Choosing N-representability conditions beyond P, Q and G: 10 electrons in 8 orbitals of the molecule CN1CCO1

The molecule C₃H₇NO (SMILES CN1CCO1, with its heavy atoms numbered from the left). Bond lengths in Å: N–C3 1.47; N–O 1.46; C1–H6 1.09. We keep 10 electrons in 8 localized RHF/6-31G orbitals, and freeze the other 30. Filled in the mean field: 1 = σ(N–C3), 2 = sp(O), 3 = σ(N–O), 4 = σ(C1–H6), 5 = sp(N). Empty: 6 = σ*(N–O), 7 = σ*(N–C3), 8 = σ*(C1–H6).

H = Σ h_pq E_pq + ½ Σ (pq|rs)(E_pq E_rs − δ_qr E_ps), where E_pq = a_p†a_q + b_p†b_q, and a and b annihilate up and down electrons. Our bounds are for this finite model, defined by these rounded integrals, with h_pq = h_qp, (pq|rs) = (qp|rs) = (rs|pq) and all others zero. Repulsion integrals under 15 were replaced by their mean field. All energies are in millihartree.
h11 = −4497, h22 = −4265, h33 = −4848, h44 = −3208, h55 = −4319, h66 = −4219, h77 = −3374, h88 = −2329, h12 = 25, h13 = −210, h14 = −13, h15 = −168, h16 = −119, h17 = −655, h23 = −263, h24 = 11, h25 = −6, h26 = 218, h34 = 114, h35 = −134, h36 = −185, h37 = 4, h38 = −35, h45 = −20, h46 = 138, h48 = −236, h56 = −78, h57 = −52, h67 = −36, h68 = 92, h78 = −20
(11|11) = 738, (11|22) = 268, (11|33) = 441, (11|44) = 254, (11|55) = 521, (11|66) = 488, (11|77) = 659, (11|88) = 249, (22|22) = 896, (22|33) = 563, (22|44) = 172, (22|55) = 282, (22|66) = 533, (22|77) = 258, (22|88) = 179, (33|33) = 722, (33|44) = 224, (33|55) = 473, (33|66) = 675, (33|77) = 414, (33|88) = 228, (44|44) = 683, (44|55) = 272, (44|66) = 245, (44|77) = 240, (44|88) = 632, (55|55) = 767, (55|66) = 542, (55|77) = 497, (55|88) = 266, (66|66) = 694, (66|77) = 461, (66|88) = 245, (77|77) = 646, (77|88) = 236, (88|88) = 634
(13|13) = 19, (15|15) = 35, (16|16) = 27, (17|17) = 172, (23|23) = 44, (26|26) = 49, (35|35) = 25, (36|36) = 206, (37|37) = 15, (48|48) = 158, (56|56) = 42, (57|57) = 31, (67|67) = 24
(11|13) = 17, (11|15) = 16, (11|17) = 61, (11|26) = −34, (11|34) = −15, (11|36) = 118, (11|37) = 28, (11|46) = −18, (11|48) = 27, (11|56) = −18, (11|57) = 34, (22|16) = 23, (22|17) = 33, (22|26) = 26, (22|36) = −192, (22|37) = −22, (22|38) = 23, (22|46) = −20, (22|48) = 26, (22|56) = 31, (22|67) = 25, (22|68) = −18, (33|13) = 38, (33|16) = 36, (33|17) = 98, (33|23) = 48, (33|26) = −55, (33|35) = 19, (33|36) = −46, (33|38) = 25, (33|46) = −28, (33|48) = 34, (33|56) = 42, (33|67) = 23, (44|17) = 30, (44|36) = 42, (44|38) = −18, (44|46) = 35, (44|56) = −16, (55|15) = 38, (55|17) = 149, (55|26) = −42, (55|34) = −18, (55|35) = 23, (55|36) = 151, (55|46) = −21, (55|48) = 31, (55|67) = −27, (66|13) = 29, (66|16) = 24, (66|17) = 131, (66|23) = 26, (66|26) = −46, (66|38) = 22, (66|46) = −29, (66|48) = 35, (66|56) = 28, (77|17) = 24, (77|26) = −31, (77|36) = 111, (77|37) = 24, (77|46) = −17, (77|48) = 25, (77|57) = 26, (88|17) = 30, (88|36) = 38, (88|38) = −18, (88|46) = 31
(13|16) = 21, (13|17) = 17, (13|67) = 17, (15|17) = 15, (15|57) = 26, (16|67) = 23, (17|26) = −15, (17|36) = 62, (23|26) = −43, (23|36) = −18, (35|56) = 29, (36|67) = −17, (37|67) = 15

How cheaply can we bound the energy E of the lowest singlet to within 0.3? The variational 2-RDM (two-electron reduced density matrix) lower bound, or bootstrap, is a semidefinite program. Its unknowns are the one- and two-body moments (expectation values), and it minimizes ⟨H⟩ under conditions that the true state meets. The moments that it finds, the minimizer, need not be those of any state. They can be taken real, and averaged over spin rotations. We start with the sum rules ⟨N⟩ = 10, ⟨E_pq N⟩ = 10⟨E_pq⟩ and ⟨S²⟩ = 0, and with ⟨O†O⟩ ≥ 0 for every O that removes two electrons (the P condition), adds two (Q) or moves one (G). At each step we try further conditions, going on to larger ones, up to a limit, if none gains much. We shortlist them by their results, and from that list keep the cheapest that meets the target, or else the cheapest that gains at least nine tenths as much as the best.

For orbital 1, say, α1 = a1†a1, β1 = b1†b1, α1′ = 1 − α1, n1 = E11, m1 = 2 − n1, S1 is its spin, and z1, s1 and d1 project on zero, single and double occupation. A configuration lists the number of electrons in each orbital. The upper bound comes from a truncated configuration-interaction (CI) trial state, here multireference CISD (up to two electrons moved from 22222000, 22022200 or 22202002), at −24901.509. Its main configurations, with their weights rounded down, are 22222000 95.9%, 22022200 1.6%, 22202002 0.81%, 02222020 0.78%, 12122110 0.25%, 22220200 0.10%. We build several such states with the help of full CI, which is affordable here, and pick one with a small error. Full CI also guides the search, by showing how much is left to gain. Numbers are computed in floating point unless they are called proved. Proved bounds are rounded outwards. Unproved energies and gains can be off by 1 in their last digit, as we round them so that they add up. Working uses the printed numbers, an expectation value given without working uses the unrounded moments, and a 0 may be a small number rounded.

Step 1. P, Q and G give −24904.181, which leaves a gap of 2.672. We show a few of the moments, rounded, in units of 10⁻⁴. We mostly pick ones that differ a lot from the trial state's, or that a test below depends on.
moment | meaning | trial state | minimizer
z4 | σ(C1–H6) empty | 84 | 88
m2n8 | holes in sp(O) times electrons in σ*(C1–H6) | 1 | 17
m3n8 | holes in σ(N–O) times electrons in σ*(C1–H6) | 7 | 160
m4n7 | holes in σ(C1–H6) times electrons in σ*(N–C3) | 3 | 247
n7n8 | electrons in σ*(N–C3) times electrons in σ*(C1–H6) | 3 | 252
E43m1 | an electron from σ(N–O) to σ(C1–H6), times holes in σ(N–C3) | −1 | −120
E61E73 | electrons from σ(N–C3) to σ*(N–O) and from σ(N–O) to σ*(N–C3) | 405 | 304
Against the trial state, the minimizer changes the terms of H that move no electrons by +5.52. Among the others, it saves most on moving two electrons from σ(N–C3) and σ(N–O) to σ*(N–O) and σ*(N–C3) (−1.18), then a pair from σ(N–C3) to σ*(N–C3) (−1.17), then a pair from σ(N–C3) to σ*(N–O) (−0.77).
With K = n6 + n7 + n8 electrons excited, ⟨K(K − 1)⟩/⟨K⟩ would be 1 for double excitations alone. It is 1.04 in the trial state and 2.31 in the minimizer, whose excitations come in larger bunches.

Erdahl's T1 condition is ⟨O†O + OO†⟩ ≥ 0 for any sum O of products of three annihilators. The three-body terms cancel. T2 is like T1, but for products of a creator followed by two annihilators. The negative eigenvalues of the whole T1 matrix, over spin orbitals, add up to −1158 in those units, with most weight on products of the orbitals 148 (9%), 367 (9%), 467 (8%) and 477 (8%). Those of T2 add up to −6652, led by 1†47 (5%), 7†18 (3%), 8†47 (2%) and 7†17 (2%).

To find the numbered tests, we scan thousands of simple inequalities at the minimizer, and pick a few that it breaks, favouring short ones with a large estimated gain. For contrast, we sometimes add one that it meets.

(1) An odd number of electrons in sp(O), σ(N–O), σ(C1–H6) and σ*(C1–H6) leaves a net spin. With Y = m2 + m3 + m4 − n8 − 1 and T = S2 + S3 + S4 + S8, Y + 2Tz is odd, so its square is at least 1, and averaging over rotations gives 3Y² + 4T² ≥ 3.
⟨Y²⟩ = ⟨1 − m2 − m3 − m4 + 3 n8 + 2 z2 + 2 z3 + 2 z4 + 2 d8 + 2 m2m3 + 2 m2m4 − 2 m2n8 + 2 m3m4 − 2 m3n8 − 2 m4n8⟩ = 10000 − 29 − 401 − 176 + 3(179) + 2(7) + 2(176) + 2(88) + 2(88) + 2(9) + 2(13) − 2(17) + 2(149) − 2(160) − 2(351) = 9935
⟨T²⟩ = ⟨¾ s2 + ¾ s3 + ¾ s4 + ¾ s8 + 2 S2·S3 + 2 S2·S4 + 2 S2·S8 + 2 S3·S4 + 2 S3·S8 + 2 S4·S8⟩ = ¾(15) + ¾(48) + ¾(1) + ¾(3) + 2(−6) + 2(0) + 2(0) + 2(0) + 2(−3) + 2(0) ≈ 32
⟨3Y² + 4T² − 3⟩ = 3(9935) + 4(32) − 30000 = −67, which is impossible. The trial state gives 1.6.

T2′ extends T2 by letting each of its two squares add its own single annihilators, on any of the same orbitals, to O.
(2) This tests the amplitude for moving an electron from σ(N–O) to σ(C1–H6) with the T2′ operators u = b4†b3a4 and v = α1′a4, writing (u,v) for ⟨u†v + vu†⟩.
(u,u) = ⟨β3α4β4′ + β3′α4′β4⟩ = ⟨½ m4 − z4 − ⅔ S3·S4⟩ = ½(176) − 88 − ⅔(0) = 0
(v,v) = ⟨α1′α4 + α1′α4′⟩ = ⟨½ m1⟩ = ½(220) = 110
(u,v) = ⟨b4†b3α1′⟩ = ⟨⅓ E43m1 − ⅙ E41E13⟩ = ⅓(−120) − ⅙(−47) ≈ −32
For O = 5u + v, (O,O) = 25(0) + 110 + 10(−32) = −210, which is impossible. The trial state gives 109.

(3) An orbital that is empty or doubly occupied acts as a spin ½ (Anderson's pseudospin), which adding a pair flips. W = ¼[(n7 − 1)(n8 − 1) + (E78² + E87²)] is a product of the pseudospins of σ*(N–C3) and σ*(C1–H6). It is ¼ or −¾ if neither is singly occupied, and otherwise 0. So W ≤ ¼(1 − s7).
⟨¼(1 − s7) − W⟩ = ⟨¼ n8 + ½ d7 − ¼ n7n8 − ½ E87²⟩ = ¼(179) + ½(99) − ¼(252) − ½(0) ≈ 31, so it holds. The trial state gives 85.

Braces limit O to some orbitals. Three sets in braces give the orbitals for each of O's three factors. Doublet or quartet limits O to that spin. We can ask that a few orbitals have a positive reduced density matrix, with only the electron numbers and spins that the other orbitals can complete. Its higher moments are new unknowns, shared with any other condition on those orbitals.
A condition's cost is its number of Lagrange multipliers: one for an equation or inequality, and r(r + 1)/2 for each spin block with r rows, which makes 6304 for P, Q and G. Its least eigenvalue is that of its matrix at the current minimizer, in the moments' units, with a row for each distinct product of operators. Its gain is the rise in the bound when we add it and solve again. A density matrix has a row for each allowed state. Higher moments are chosen to make the least eigenvalue as large as possible, even where kept conditions share them.
To search for good orbitals for a type of condition, we estimate the gains of many choices, solve with up to three of the most promising, and list the best. Other candidates may just take the orbitals of a numbered test. In all we solve with 13 conditions, and list 8.
condition | cost | least eigenvalue | gain
T2′ on {1,4}†{4}{1,3} | 115 | −15 | 0.113
quartet T1 on {1,3,4,5,6,8} | 210 | −21 | 0.117
quartet T2 on {1,3,6,7} | 300 | −21 | 0.672
(2) for every choice of orbitals | 336 | – | 0.070
T1 on {1,7}{1,3,5,6}{3,5,6,7} | 573 | −17 | 0.720
T1 on {1,3,5,6,7} | 875 | −18 | 0.754
density matrix of {2,3,4,8} | 902 | −0.85 | 0.141
T2 on {1,3,6}†{1,7}{3,4,6,7} | 1266 | −35 | 0.648
We keep T1 on {1,7}{1,3,5,6}{3,5,6,7}, and the gap falls to 1.952.

Step 2.
moment | meaning | trial state | minimizer
m4n7 | holes in σ(C1–H6) times electrons in σ*(N–C3) | 3 | 276
n7n8 | electrons in σ*(N–C3) times electrons in σ*(C1–H6) | 3 | 276
E63² | a pair from σ(N–O) to σ*(N–O) | −2570 | −2602
E71² | a pair from σ(N–C3) to σ*(N–C3) | −1781 | −1838
E43n7 | an electron from σ(N–O) to σ(C1–H6), times electrons in σ*(N–C3) | −1 | −105
⟨K(K − 1)⟩/⟨K⟩ is 2.30, against 1.04 in the trial state.

The negative eigenvalues of T1 add up to −1112, led by 467 (12%), 138 (10%), 477 (9%) and 148 (8%). Those of T2 add up to −6598, led by 1†47 (6%), 7†18 (5%), 8†47 (4%) and 4†18 (3%).

(4) This tests the amplitude for moving an electron from σ(N–O) to σ(C1–H6) with the T2 operators u = b4†a4a7 and v = b3†a4a7.
(u,u) = ⟨α4β4′α7 + α4′β4α7′⟩ = ⟨½ m4 − z4 + ⅔ S4·S7⟩ = ½(176) − 87 + ⅔(0) = 1
(v,v) = ⟨β3′α4α7 + β3α4′α7′⟩ = ⟨½ m4 − ¼ m3m4 + ¼ m3n7 − ¼ m4n7 + ⅓ S3·S4 + ⅓ S3·S7 + ⅓ S4·S7⟩ = ½(176) − ¼(151) + ¼(89) − ¼(276) + ⅓(−1) + ⅓(7) + ⅓(0) = 5.5
(u,v) = ⟨b4†b3α4′ − b4†b3α7⟩ = ⟨½ m4E43 − ⅓ E43n7 − ⅙ E73E47⟩ = ½(−4) − ⅓(−105) − ⅙(52) ≈ 24.3
For O = 4u − 3v, (O,O) = 16(1) + 9(5.5) − 24(24.3) ≈ −518, which is impossible. The trial state gives 874. Mixing in 518/1392 ≈ 37% of the trial state would repair it, so alone it can close at most that much of the gap.

Occupation probabilities are only the diagonal of a density matrix: each pattern of up and down electrons on the orbitals gets a nonnegative probability.
We solve with 16 conditions, and list 10.
condition | cost | least eigenvalue | gain
(4) alone | 1 | – | 0.050
T2 on {3,4}†{4}{7} | 13 | −25 | 0.121
occupation probabilities of {3,4,7} | 36 | 0.01 | 0.000
density matrices of all pairs | 420 | −1.2 | 0.008
quartet T1 on {1,3,4,5,6,7,8} | 630 | −26 | 0.177
T2 on {1,3,4,5}†{3,4}{6,7} | 664 | −36 | 0.132
T1 on {1,3,5,6,7} | 875 | −2.3 | 0.034
T1 on {1,2,3,5,6} | 875 | −6.3 | 0.141
density matrix of {1,3,6,7} | 902 | −0.39 | 0.638
quartet T2 on {1,3,5,6,7} | 1275 | −10 | 0.557
The last addition has cut the gain of T1 on {1,3,5,6,7} from 0.754 to 0.034. We keep the density matrix of {1,3,6,7}, and the gap falls to 1.314.

Step 3.
moment | meaning | trial state | minimizer
m3n8 | holes in σ(N–O) times electrons in σ*(C1–H6) | 7 | 156
m4n7 | holes in σ(C1–H6) times electrons in σ*(N–C3) | 3 | 241
m4n8 | holes in σ(C1–H6) times electrons in σ*(C1–H6) | 337 | 348
n7n8 | electrons in σ*(N–C3) times electrons in σ*(C1–H6) | 3 | 249
E71² | a pair from σ(N–C3) to σ*(N–C3) | −1781 | −1822
⟨K(K − 1)⟩/⟨K⟩ is 2.07, against 1.04 in the trial state.

The negative eigenvalues of T1 add up to −701, led by 467 (15%), 138 (10%), 477 (10%) and 118 (7%). Those of T2 add up to −4204, led by 7†18 (5%), 1†47 (5%), 8†47 (3%) and 8†48 (3%).

(5) An odd number of electrons in σ(N–O), σ(C1–H6) and σ*(C1–H6) leaves a net spin. With Y = m3 + m4 − n8 − 1 and T = S3 + S4 + S8, Y + 2Tz is odd, so 3Y² + 4T² ≥ 3.
⟨Y²⟩ = ⟨1 − m3 − m4 + 3 n8 + 2 z3 + 2 z4 + 2 d8 + 2 m3m4 − 2 m3n8 − 2 m4n8⟩ = 10000 − 395 − 175 + 3(177) + 2(174) + 2(87) + 2(87) + 2(146) − 2(156) − 2(348) = 9941
⟨T²⟩ = ⟨¾ s3 + ¾ s4 + ¾ s8 + 2 S3·S4 + 2 S3·S8 + 2 S4·S8⟩ = ¾(47) + ¾(1) + ¾(3) + 2(0) + 2(−1) + 2(0) ≈ 36
⟨3Y² + 4T² − 3⟩ = 3(9941) + 4(36) − 30000 = −33, which is impossible. The trial state gives 2.4.

We solve with 25 conditions, and list 12. From a long list like this one we also drop some at random, but never the best of all.
condition | cost | least eigenvalue | gain
(5) alone | 1 | – | 0.009
(5) for every choice of orbitals | 56 | – | 0.009
density matrix of {4,6,8} | 105 | −2.2 | 0.183
T1 on {6,8}{2,3,4}{3,4,6} | 370 | −5.7 | 0.071
density matrices of all pairs | 420 | −0.23 | 0.001
quartet T1 on {1,2,3,4,5,6,8} | 630 | −12 | 0.088
T2 on {3,4,6,8}†{6,8}{3,4,8} | 1200 | −18 | 0.170
density matrices of {3,4,6,8} and {4,5,6,8} | 1804 | −1.4 | 0.394
T2′ on {4,5,6,8} | 2928 | −45 | 0.246
T2 on {3,4,6,7,8}†{4,8}{1,4,5,6,7,8} | 6085 | −68 | 0.349
T1 on {1,2,3,4,5,6,8} | 6958 | −18 | 0.300
quartet T2 on {1,2,5,6,7,8}†{1,4,5,6,7,8}{3,4,5,6,7,8} | 8001 | −31 | 0.320
We keep the density matrices of {3,4,6,8} and {4,5,6,8}, and the gap falls to 0.920.

Step 4.
moment | meaning | trial state | minimizer
m2n6 | holes in sp(O) times electrons in σ*(N–O) | 42 | 51
m2n8 | holes in sp(O) times electrons in σ*(C1–H6) | 1 | 26
m4n7 | holes in σ(C1–H6) times electrons in σ*(N–C3) | 3 | 224
n7n8 | electrons in σ*(N–C3) times electrons in σ*(C1–H6) | 3 | 230
E71² | a pair from σ(N–C3) to σ*(N–C3) | −1781 | −1821
Against the trial state, the minimizer changes the terms of H that move no electrons by +2.91. Among the others, it saves most on moving a pair from σ(N–C3) to σ*(N–C3) (−0.68), then two electrons from σ(N–C3) and σ(N–O) to σ*(N–O) and σ*(N–C3) (−0.44), then a pair from σ(N–O) to σ*(N–O) (−0.33).
⟨K(K − 1)⟩/⟨K⟩ is 1.63, against 1.04 in the trial state.

The negative eigenvalues of T1 add up to −386, led by 477 (14%), 268 (10%), 118 (8%) and 148 (7%). Those of T2 add up to −2468, led by 7†18 (7%), 1†47 (7%), 7†17 (4%) and 8†48 (4%).

(6) An odd number of electrons in sp(O), σ*(N–O) and σ*(C1–H6) leaves a net spin. With Y = m2 − n6 − n8 + 1 and T = S2 + S6 + S8, Y + 2Tz is odd, so 3Y² + 4T² ≥ 3.
⟨Y²⟩ = ⟨1 + 3 m2 − n6 − n8 + 2 z2 + 2 d6 + 2 d8 − 2 m2n6 − 2 m2n8 + 2 n6n8⟩ = 10000 + 3(29) − 450 − 173 + 2(7) + 2(207) + 2(85) − 2(51) − 2(26) + 2(11) = 9930
⟨T²⟩ = ⟨¾ s2 + ¾ s6 + ¾ s8 + 2 S2·S6 + 2 S2·S8 + 2 S6·S8⟩ = ¾(15) + ¾(37) + ¾(3) + 2(−4) + 2(0) + 2(−1) ≈ 31
⟨3Y² + 4T² − 3⟩ = 3(9930) + 4(31) − 30000 = −86, which is impossible. The trial state gives 42.

We solve with 13 conditions, and list 9.
condition | cost | least eigenvalue | gain
(6) for every choice of orbitals | 56 | – | 0.009
density matrix of {2,6,8} | 105 | −0.23 | 0.013
density matrix of {1,3,5,6} | 902 | −0.07 | 0.188
quartet T2 on {1,3,5,6,7} | 1275 | −2.8 | 0.101
T1 on {1,2,3,4,5,6,7} | 6958 | −29 | 0.183
T2′ on {2,3,4,7,8}†{4,8}{2,3,4,6,7,8} | 7363 | −94 | 0.103
quartet T2 on {1,2,3,5,6,7,8} | 10878 | −23 | 0.325
all of T1 | 15792 | −29 | 0.263
T2 on {2,3,4,7,8}†{2,4,8}{2,3,4,5,6,7,8} | 16545 | −69 | 0.101
We keep quartet T2 on {1,2,3,5,6,7,8}, and the gap falls to 0.595.

Step 5. The unit is now 10⁻⁵.
moment | meaning | trial state | minimizer
m4n7 | holes in σ(C1–H6) times electrons in σ*(N–C3) | 34 | 1727
m4n8 | holes in σ(C1–H6) times electrons in σ*(C1–H6) | 3366 | 3414
n7n8 | electrons in σ*(N–C3) times electrons in σ*(C1–H6) | 33 | 1718
E71² | a pair from σ(N–C3) to σ*(N–C3) | −17813 | −18094
E43n7 | an electron from σ(N–O) to σ(C1–H6), times electrons in σ*(N–C3) | −10 | −434
⟨K(K − 1)⟩/⟨K⟩ is 1.47, against 1.04 in the trial state.

The negative eigenvalues of T1 add up to −675, led by 148 (16%), 367 (13%), 477 (10%) and 478 (8%). Those of T2 add up to −7252, led by 8†48 (8%), 7†17 (8%), 1†17 (6%) and 4†48 (6%).

(7) This tests the amplitude for moving an electron from σ(N–O) to σ(C1–H6) with the T2′ operators u = a3†a4a8, v = b3†b4a8, w = α7a8 and x = α3′a8.
(u,u) = ⟨α3′α4α8 + α3α4′α8′⟩ = ⟨½ m4 − ¼ m3m4 + ¼ m3n8 − ¼ m4n8 − ⅓ S3·S4 − ⅓ S3·S8 + ⅓ S4·S8⟩ = 11
(v,v) = ⟨β3′β4α8 + β3β4′α8′⟩ = ⟨½ m4 − ¼ m3m4 + ¼ m3n8 − ¼ m4n8 − ⅓ S3·S4 + ⅓ S3·S8 − ⅓ S4·S8⟩ = 10
(w,w) = ⟨α7α8 + α7α8′⟩ = ⟨½ n7⟩ = 1064
(x,x) = ⟨α3′α8 + α3′α8′⟩ = ⟨½ m3⟩ = 1947
(u,v) = ⟨a3†b4†b3a4⟩ = ⟨−⅔ S3·S4⟩ = 3
(u,w) = ⟨a4†a3α7⟩ = ⟨⅙ E43n7 − ⅙ E73E47⟩ = −109
(u,x) = ⟨a4†a3 − a4†a3α8⟩ = ⟨½ E43 − ⅙ E43n8 + ⅙ E83E48⟩ = −83
(v,w) = ⟨b4†b3α7⟩ = ⟨⅓ E43n7 + ⅙ E73E47⟩ = −108
(v,x) = ⟨b4†b3α3′⟩ = ⟨½ E43m3⟩ = −65
(w,x) = ⟨α3′α7⟩ = ⟨¼ m3n7 − ⅓ S3·S7⟩ = 105
For O = 13u + 13v + 2w + x, (O,O) = 169(11) + 169(10) + 4(1064) + 1947 + 338(3) + 52(−109) + 26(−83) + 52(−108) + 26(−65) + 4(105) = −3946, which is impossible. The trial state gives 5753.

We solve with 7 conditions, and list 6.
condition | cost | least eigenvalue | gain
T2′ on {3,7}†{8}{3,4,7} | 231 | −15 | 0.020
density matrices of {1,4,7}, {1,4,8}, {1,7,8} and {4,7,8} | 420 | −40 | 0.078
density matrix of {3,4,7,8} | 902 | −10 | 0.091
quartet T1 | 1596 | −21 | 0.017
quartet T2 on {1,2,3,4,5,6}†{1,3,4,5,6,7,8}{2,3,4,5,6,7,8} | 14196 | −37 | 0.061
all of T1 | 15792 | −60 | 0.082
We keep the density matrix of {3,4,7,8}, and the gap falls to 0.504.

We stop here, as the program now has too many unknowns.

These five additions cost 15059, and fall short of the target. Leaving out each addition in turn would lose 0.021, 0.040, 0.151, 0.295 and 0.091. For comparison, P, Q and G would leave 1.035 with all of T1 at a cost of 15792, or 0.213 with all of T2′ at a cost of 164856.

For the conditions that we kept, the Lagrange multipliers write H as a constant plus terms with nonnegative expectation values (a sum-of-squares certificate, too long to print). Rounding them and the trial state, checking in exact arithmetic and rounding the result outwards proves −24902.014 ≤ E ≤ −24901.508.
Evaluating the certificate in the trial state shows where the remaining gap is, rounded so as to add up: 0.028 in P, 0.081 in Q, 0.224 in G, 0.010 in T1 on {1,7}{1,3,5,6}{3,5,6,7}, 0.030 in the density matrix of {1,3,6,7}, 0.026 in the density matrices of {3,4,6,8} and {4,5,6,8}, 0.094 in quartet T2 on {1,2,3,5,6,7,8} and 0.011 in the density matrix of {3,4,7,8}. Full CI gives −24901.697, so 0.188 of the gap is the trial state's own error.